Particular solutions in a convex triangle

The vertices are A(0, 0), B(6, 5) and C(2, 6), anticlockwise. Enclose the lowest eigenvalues of the continuum −∇² with hard walls.

Bounds are rounded outwards (lower ones down, upper ones up), and the relative error ε is rounded up.

In polar coordinates about a corner, with θ = 0 on the next side and continuous across the polygon, write [ν] = J_ν(1.43r) sin νθ. If ν is a multiple of 180°/angle, this vanishes on both adjacent sides. The sum u of the terms below solves −∇²u = 1.43²u exactly, and is fitted to be small on the walls. Every fit starts from an accurate finite-element estimate of the level.

corner | angle | terms | r, θ at (3, 4) | value there
A | 31.76° | 0.01[5.668] | 5.000, 13.3° | 0.003
B | 53.84° | 0.05[3.343] − 0.03[6.686] | 3.162, 32.5° | 0.021
C | 94.40° | 2.04[1.907] + 0.43[3.814] + 0.88[5.720] − 0.54[7.627] | 2.236, 45.0° | 0.976

side | u at its midpoint, corner by corner | proved bound on its size along the side
AB | −0.0148 | 0.016
BC | −0.00040 | 0.0011
CA | −0.00100 | 0.0020

On the disc of radius 1.15 about (3, 4), the angular mean of u is 1.000 J₀(1.43r), whose square integrates to 1.000²π×1.15²(J₀² + J₁²), with J₀ = 0.430 and J₁ = 0.574 at the rim. So ‖u‖ ≥ 1.46. Then ε = (wall maximum)√area/‖u‖ ≤ 0.016√13/1.46 ≤ 0.040, and Moler–Payne puts a level between 1.43²/(1 ± ε), in [1.96, 2.14]. It is λ₁, since finite elements prove λ₂ ≥ 3.76. Longer sums, with the wavenumber refitted, give:

terms | relative error ε | lower | upper | time
8 | 0.016 | 1.999 | 2.065 | 30 ms
16 | 0.00094 | 2.0299 | 2.0338 | 60 ms
24 | 8.7×10⁻⁵ | 2.03166 | 2.03202 | 0.1 s
32 | 2.5×10⁻⁵ | 2.03179 | 2.03190 | 0.1 s
40 | 9.2×10⁻⁶ | 2.031824 | 2.031862 | 0.1 s
48 | 8.2×10⁻⁶ | 2.031826 | 2.031860 | 0.1 s

With one corner left out and all 24 terms placed at the others, ε is 0.0022 without C (ν = 1.907), 4.5×10⁻⁵ without A (ν = 5.668) and 1.9×10⁻⁵ without B (ν = 3.343).

Higher levels are enclosed in the same way, and numbered by finite-element bounds on their neighbours.

level | the one before ≤ | the next ≥ | ε, 48 terms | enclosure
2 | 2.04 | 5.34 | 5.3×10⁻⁵ | 3.80601 to 3.80642
3 | 3.81 | 6.16 | 2.8×10⁻⁵ | 5.41967 to 5.41998
4 | 5.42 | 7.85 | 4.2×10⁻⁶ | 6.272801 to 6.272855